Three particles on a line with contact forces, of masses 1, 1 and 1

In the 1D continuum (ħ = 1), three particles with masses 1, 1 and 1 have
H = p₁²/2 + p₂²/2 + p₃²/2 − 4δ(x₁₂) − 2δ(x₁₃) − 3δ(x₂₃).
E is the bottom of the spectrum at zero total momentum, with no exchange symmetry imposed. Here xᵢⱼ = xᵢ − xⱼ.

Final and intermediate bounds are rounded outwards (lower ones down, upper ones up). Percentage gaps come from the printed bounds.

1. Pairs. If the momentum k is conjugate to a separation x, the lowest level of ak² − gδ(x) is −g²/(4a). A sum of such terms is at least the sum of their minima, and repulsions can be dropped. If each particle splits its kinetic energy equally among its pairs, they get a = 1/2, 1/2, 1/2, and E ≥ −(16/(1/2) + 4/(1/2) + 9/(1/2))/4 = −14.5.

2. Better shares. Each of these momenta is conjugate to its pair's separation, and is squared using p₁ + p₂ + p₃ = 0:
k₁₂ = 0.56p₁ − 0.44p₂, k₁₂² = 0.56p₁² + 0.44p₂² − 0.2464p₃²
k₁₃ = 0.4p₁ − 0.6p₃, k₁₃² = 0.4p₁² − 0.24p₂² + 0.6p₃²
k₂₃ = 3p₂/8 − 5p₃/8, k₂₃² = −15p₁²/64 + 3p₂²/8 + 5p₃²/8
The kinetic energy is at least 0.829k₁₂² + 0.479k₁₃² + 0.666k₂₃², term by term:
p₁²: 0.56·0.829 + 0.4·0.479 − (15/64)·0.666 ≤ 1/2
p₂²: 0.44·0.829 − 0.24·0.479 + (3/8)·0.666 ≤ 1/2
p₃²: −0.2464·0.829 + 0.6·0.479 + (5/8)·0.666 ≤ 1/2
So E ≥ −(16/0.829 + 4/0.479 + 9/0.666)/4 ≥ −10.30.

3. Local energy. The kinks of ψ = exp(−(1/2)(4|x₁₂| + 2|x₁₃| + 3|x₂₃|)) cancel every δ. With the particles in a given order, ψ decays along each gap at a rate that sums the coefficients across it. Let Q = Σ (change of rate at a particle)²/(its mass). With rates in units of 1/2, Hψ/ψ = −(1/8)Q. Up to symmetry the orders are
123: rates 6, 5; Q = 6² + 1² + 5² = 62
132: rates 6, 7; Q = 6² + 1² + 7² = 86
213: rates 7, 5; Q = 7² + 2² + 5² = 78
By Barta's inequality the worst order, 132, gives E ≥ −(1/8)·86 = −10.75.

4. The same ψ as a trial state. An order's weight is its relative multiplicity (1 unless marked) over the product of its rates:
Σ weights = 1/30 + 1/42 + 1/35 = 3/35 ≤ 0.085715,
Σ weights·Q = 62/30 + 86/42 + 78/35 = 222/35 ≥ 6.3428,
so E ≤ −(1/8)·6.3428/0.085715 ≤ −9.24.

Result: −10.30 ≤ E ≤ −9.24. Relative to the trial state's total binding, 9.24, the gaps are 56.9% (equal shares), 11.5% (tuned shares) and 16.3% (local energy). Orders equivalent to 132 hold 27.8% of ψ², and those equivalent to 123, with the largest weight, hold 38.9%.

The same argument bounds each pair of fragments. Their largest Q add up to one of these values, each shown for one split:
23 and 1: 3² + 3² = 18
13 and 2: 2² + 2² = 8
12 and 3: 4² + 4² = 32
So the break-up threshold is at least −(1/8)·32 = −4, and the cluster is bound by at least 5.24.

Second case. Three particles with masses 1, 1 and 1 have
H = p₁²/2 + p₂²/2 + p₃²/2 − 2δ(x₁₂) − 6δ(x₁₃) − δ(x₂₃).

1. Pairs. If each particle splits its kinetic energy equally among its pairs, they get a = 1/2, 1/2, 1/2, and E ≥ −(4/(1/2) + 36/(1/2) + 1/(1/2))/4 = −20.5.

2. Better shares. Each of these momenta is conjugate to its pair's separation, and is squared using p₁ + p₂ + p₃ = 0:
k₁₂ = p₁/6 − 5p₂/6, k₁₂² = p₁²/6 + 5p₂²/6 − 5p₃²/36
k₁₃ = 0.45p₁ − 0.55p₃, k₁₃² = 0.45p₁² − 0.2475p₂² + 0.55p₃²
k₂₃ = 5p₂/6 − p₃/6, k₂₃² = −5p₁²/36 + 5p₂²/6 + p₃²/6
The kinetic energy is at least 0.604k₁₂² + 0.975k₁₃² + 0.285k₂₃², term by term:
p₁²: (1/6)·0.604 + 0.45·0.975 − (5/36)·0.285 ≤ 1/2
p₂²: (5/6)·0.604 − 0.2475·0.975 + (5/6)·0.285 ≤ 1/2
p₃²: −(5/36)·0.604 + 0.55·0.975 + (1/6)·0.285 ≤ 1/2
So E ≥ −(4/0.604 + 36/0.975 + 1/0.285)/4 ≥ −11.77.

3. Local energy. The kinks of ψ = exp(−(1/2)(2|x₁₂| + 6|x₁₃| + |x₂₃|)) cancel every δ. With rates in units of 1/2, Hψ/ψ = −(1/8)Q. Up to symmetry the orders are
123: rates 8, 7; Q = 8² + 1² + 7² = 114
132: rates 8, 3; Q = 8² + 5² + 3² = 98
213: rates 3, 7; Q = 3² + 4² + 7² = 74
By Barta's inequality the worst order, 123, gives E ≥ −(1/8)·114 = −14.25.

4. The same ψ as a trial state.
Σ weights = 1/56 + 1/24 + 1/21 = 3/28 ≤ 0.10715,
Σ weights·Q = 114/56 + 98/24 + 74/21 = 135/14 ≥ 9.6428,
so E ≤ −(1/8)·9.6428/0.10715 ≤ −11.24.

Result: −11.77 ≤ E ≤ −11.24. Relative to the trial state's total binding, 11.24, the gaps are 82.4% (equal shares), 4.7% (tuned shares) and 26.8% (local energy). Orders equivalent to 123 hold 16.7% of ψ², and those equivalent to 213, with the largest weight, hold 44.4%.

The same argument bounds each pair of fragments. Their largest Q add up to one of these values, each shown for one split:
23 and 1: 1² + 1² = 2
13 and 2: 6² + 6² = 72
12 and 3: 2² + 2² = 8
So the break-up threshold is at least −(1/8)·72 = −9, and the cluster is bound by at least 2.24.

Third case. Three particles with masses 1, 1 and 1 have
H = p₁²/2 + p₂²/2 + p₃²/2 − 2δ(x₁₂) − 4δ(x₁₃) − 3δ(x₂₃).

1. Pairs. If each particle splits its kinetic energy equally among its pairs, they get a = 1/2, 1/2, 1/2, and E ≥ −(4/(1/2) + 16/(1/2) + 9/(1/2))/4 = −14.5.

2. Better shares. Each of these momenta is conjugate to its pair's separation, and is squared using p₁ + p₂ + p₃ = 0:
k₁₂ = 0.4p₁ − 0.6p₂, k₁₂² = 0.4p₁² + 0.6p₂² − 0.24p₃²
k₁₃ = 0.56p₁ − 0.44p₃, k₁₃² = 0.56p₁² − 0.2464p₂² + 0.44p₃²
k₂₃ = 5p₂/8 − 3p₃/8, k₂₃² = −15p₁²/64 + 5p₂²/8 + 3p₃²/8
The kinetic energy is at least 0.479k₁₂² + 0.829k₁₃² + 0.666k₂₃², term by term:
p₁²: 0.4·0.479 + 0.56·0.829 − (15/64)·0.666 ≤ 1/2
p₂²: 0.6·0.479 − 0.2464·0.829 + (5/8)·0.666 ≤ 1/2
p₃²: −0.24·0.479 + 0.44·0.829 + (3/8)·0.666 ≤ 1/2
So E ≥ −(4/0.479 + 16/0.829 + 9/0.666)/4 ≥ −10.30.

3. Local energy. The kinks of ψ = exp(−(1/2)(2|x₁₂| + 4|x₁₃| + 3|x₂₃|)) cancel every δ. With rates in units of 1/2, Hψ/ψ = −(1/8)Q. Up to symmetry the orders are
123: rates 6, 7; Q = 6² + 1² + 7² = 86
132: rates 6, 5; Q = 6² + 1² + 5² = 62
213: rates 5, 7; Q = 5² + 2² + 7² = 78
By Barta's inequality the worst order, 123, gives E ≥ −(1/8)·86 = −10.75.

4. The same ψ as a trial state.
Σ weights = 1/42 + 1/30 + 1/35 = 3/35 ≤ 0.085715,
Σ weights·Q = 86/42 + 62/30 + 78/35 = 222/35 ≥ 6.3428,
so E ≤ −(1/8)·6.3428/0.085715 ≤ −9.24.

Result: −10.30 ≤ E ≤ −9.24. Relative to the trial state's total binding, 9.24, the gaps are 56.9% (equal shares), 11.5% (tuned shares) and 16.3% (local energy). Orders equivalent to 123 hold 27.8% of ψ², and those equivalent to 132, with the largest weight, hold 38.9%.

The same argument bounds each pair of fragments. Their largest Q add up to one of these values, each shown for one split:
23 and 1: 3² + 3² = 18
13 and 2: 4² + 4² = 32
12 and 3: 2² + 2² = 8
So the break-up threshold is at least −(1/8)·32 = −4, and the cluster is bound by at least 5.24.